A correlation in the attractive lattice gas on the stacked honeycomb lattice

The infinite stacked honeycomb lattice has sites A and B in each cell (x,y,z). The bonds are A–A(0,0,1), A–B, A–B(−1,0,0), A–B(0,−1,0), B–B(0,0,1) and their translates, where a bare letter means cell 0. Each site holds n = 0 or 1 particles. The Boltzmann weight has a factor 2^(nᵢnⱼ) for each bond and (1/10)^nᵢ for each site. Bound ⟨nᵢnⱼ⟩ on sites A and B(0,0,−1), averaged over the lattice's symmetries, in any periodic Gibbs state.

Bounds are rounded outwards (lower ones down, upper ones up), and the gaps between them come from the printed numbers.

Averaging over lattice symmetries keeps a state Gibbs. In a Gibbs state any finite set of free sites has Boltzmann probabilities given its boundary (the Dobrushin–Lanford–Ruelle equations), but the boundary's distribution is unknown. So any quantity's average lies between its least and greatest conditional mean, and terms that average to zero by symmetry may be added to it first. The tables give these conditional means, with one boundary state for each distinct row of means, and in each ⟨X⟩ is the wanted average.

Let site 0 = A be free, with the boundary 1 = A(0,0,1), 2 = A(0,0,−1), 3 = B, 4 = B(−1,0,0), 5 = B(0,−1,0). Take X = (n₁n₃ + n₁n₄ + n₁n₅ + n₂n₃ + n₂n₄ + n₂n₅)/6, Y = n₀ and V = (n₁ + n₂ + n₃ + n₄ + n₅)/5. By symmetry ⟨Y⟩ = ⟨V⟩.
boundary | odds 0:1 | X | Y | V | X + (46/15)(Y − V)
00000 | 10:1 | 0 | 1/11 | 0 | 46/165
00001 | 5:1 | 0 | 1/6 | 1/5 | −0.102
00011 | 5:2 | 0 | 2/7 | 2/5 | −0.350
00111 | 5:4 | 0 | 4/9 | 3/5 | −0.477
01001 | 5:2 | 1/6 | 2/7 | 2/5 | −0.184
01011 | 5:4 | 1/3 | 4/9 | 3/5 | −0.144
01111 | 5:8 | 1/2 | 8/13 | 4/5 | −0.066
11011 | 5:8 | 2/3 | 8/13 | 4/5 | 0.101
11111 | 5:16 | 1 | 16/21 | 1 | 0.270
X is least at 00000, 00001 and two other rows, so ⟨X⟩ ≥ 0. X + (46/15)(Y − V) is greatest at 00000, so ⟨X⟩ ≤ 46/165.

Using every such identity gives a linear program for the boundary states' probabilities. Each row below adds one set of free sites, which replaces any that it contains. Gaps are relative to |⟨nᵢnⱼ⟩|, which is 0.0360 at the last row's midpoint.
region added | unknowns | ⟨nᵢnⱼ⟩ ≥ | ⟨nᵢnⱼ⟩ ≤ | gap | time
each single site | 12 | 0.000 | 0.277 | 769% | 0.01 s
A, A(0,0,1) | 46 | 0.020 | 0.100 | 222% | 0.02 s
B(−1,0,0), A | 104 | 0.020 | 0.073 | 147% | 0.05 s
B(−1,0,0), A, A(0,0,1) | 576 | 0.028 | 0.044 | 44% | 0.6 s
A, A(0,0,1), A(0,0,2) | 844 | 0.028 | 0.044 | 44% | 2 s
B(−1,0,0), A, B(−1,0,1), A(0,0,1) | 860 | 0.028 | 0.044 | 44% | 2 s

In row 4, the range is [0.010, 0.516] from one region and its own symmetries alone, [0.024, 0.121] with identities between single sites and [0.027, 0.045] with those between pairs. With the weight 2^(nᵢnⱼ) changed to w^(nᵢnⱼ), row 4 gives [0.010, 0.011] at w = 5/4, [0.013, 0.015] at w = 3/2, [0.837, 0.870] at w = 3 and [0.993, 0.994] at w = 5.